Quantum Max Cut on a triangle-free graph with 14 vertices and 18 edges

On 14 qubits, hᵢⱼ = (1 − SWAPᵢⱼ)/2 projects on a singlet. Bound the top eigenvalue λ of Σ hᵢⱼ over the 18 edges 1–2, 1–7, 2–3, 2–5, 3–4, 3–13, 4–5, 5–6, 6–7, 7–8, 8–9, 8–11, 9–10, 10–11, 10–14, 11–12, 12–13, 13–14.

Bounds are rounded outwards (lower ones down, upper ones up). Percentages come from the printed bounds, and the share of λ that the matching achieves is rounded down.

Any state's score bounds λ from below. A maximum cut, {1,3,5,7,9,11,12,14} | {2,4,6,8,10,13}, misses 1–7, 11–12, and scores 16/2 as a product state. Singlets on the matching 1–2, 3–13, 4–5, 6–7, 8–9, 10–14, 11–12 leave 1/4 on the other edges, and score 7 + 11/4 = 9.75.

From above, a star of d edges has Σh ≤ (d+1)/2, so the positive parts of 2⟨h⟩ − 1 form a fractional matching. Its dual, yᵢ + yⱼ ≥ 1 with y = 1/2 on every vertex, gives λ ≤ (18 + 7)/2 = 12.5.

Squares of Hermitian operators are nonnegative, and expand by h² = h and {hᵢⱼ, hᵢₖ} = (hᵢⱼ + hᵢₖ − hⱼₖ)/2. Images are under (1 12)(2 11)(3 8)(4 9)(5 10)(6 14)(7 13).
  (3 − 2(h₁,₂ + h₁,₇))² = 9 − 6(h₁,₂ + h₁,₇) − 2h₂,₇, weight 17, 2 images
  (5 − 3h₁,₂ − 2(h₂,₃ + h₂,₅))² = 25 − 15h₁,₂ − 11(h₂,₃ + h₂,₅) − 3(h₁,₃ + h₁,₅) − 2h₃,₅, weight 12, 2 images
  (5 − 2(h₂,₃ + h₃,₁₃) − 3h₃,₄)² = 25 − 11(h₂,₃ + h₃,₁₃) − 15h₃,₄ − 3(h₂,₄ + h₄,₁₃) − 2h₂,₁₃, weight 14, 2 images
  (4 − 3h₃,₄ − 2h₄,₅)² = 16 − 12h₃,₄ − 9h₄,₅ − 3h₃,₅, weight 6, 2 images
  (9 − 3h₂,₅ − 5(h₄,₅ + h₅,₆))² = 81 − 30h₂,₅ − 45(h₄,₅ + h₅,₆) − 7.5(h₂,₄ + h₂,₆) − 12.5h₄,₆, weight 5, 2 images
  (3 − 2(h₅,₆ + h₆,₇))² = 9 − 6(h₅,₆ + h₆,₇) − 2h₅,₇, weight 10, 2 images
  (6 − 3h₁,₇ − 4h₆,₇ − 2h₇,₈)² = 36 − 18h₁,₇ − 22h₆,₇ − 13h₇,₈ − 6h₁,₆ − 3h₁,₈ − 4h₆,₈, weight 10, 2 images
The weighted sum is ≥ 0, with constant 2×17×9 + 2×12×25 + 2×14×25 + 2×6×16 + 2×5×81 + 2×10×9 + 2×10×36 = 3508. Dropping non-edges, each coefficient of −h should reach 284:
  1–2, 11–12: 17×6 + 12×15 = 282, short by 2 each
  1–7, 12–13: 17×6 + 10×18 = 282, short by 2 each
  2–3, 8–11: 12×11 + 14×11 = 286
  2–5, 10–11: 12×11 + 5×30 = 282, short by 2 each
  3–4, 8–9: 14×15 + 6×12 = 282, short by 2 each
  3–13, 7–8: 14×11 + 10×13 = 284
  4–5, 9–10: 6×9 + 5×45 = 279, short by 5 each
  5–6, 10–14: 5×45 + 10×6 = 285
  6–7, 13–14: 10×6 + 10×22 = 280, short by 4 each
Since h ≤ 1, λ ≤ (3508 + 34)/284 < 12.4719.

Diagonalization certifies 11.0915 ≤ λ ≤ 11.0916. Measured from the lower end, the stars are 13% off and these squares 12%. At level k of a hierarchy, a semidefinite program finds the best sum of squares of degree-k polynomials in Paulis or swaps:
  Pauli level 1 (49 moments): λ ≤ 16.4931, 49% off
  swap level 1 (1582 moments, 2 s): λ ≤ 11.5595, 4.2% off
  Pauli level 2 (1582 moments, 3 s): λ ≤ 11.3014, 1.9% off

Uncertified ⟨h⟩ at swap level 1 (in brackets, the top eigenstate), for one edge of each symmetry class: 0.71 (0.65) on 1–2, 0.60 (0.60) on 1–7, 0.62 (0.60) on 2–3, 0.54 (0.53) on 2–5, 0.68 (0.67) on 3–4, 0.62 (0.62) on 3–13, 0.72 (0.70) on 4–5, 0.63 (0.62) on 5–6, 0.66 (0.54) on 6–7. The relaxation puts 7.578 on the 21 pairs within {1…7}, where a total spin ≥ 1/2 allows (7 − 1)(7 + 3)/8 = 7.5. That constraint with its symmetry images gives 11.5424, closing 4% of the gap. Summed before rounding, the relaxation puts 3.139 on 1–2, 1–7, 2–5, 5–6, 6–7, whose top eigenvalue is ≈ 3.118. That constraint with its symmetry images gives 11.5565, closing 1% of the gap.

By the printed squares alone, the matching achieves 9.75/12.4719 ≥ 78.1% of λ.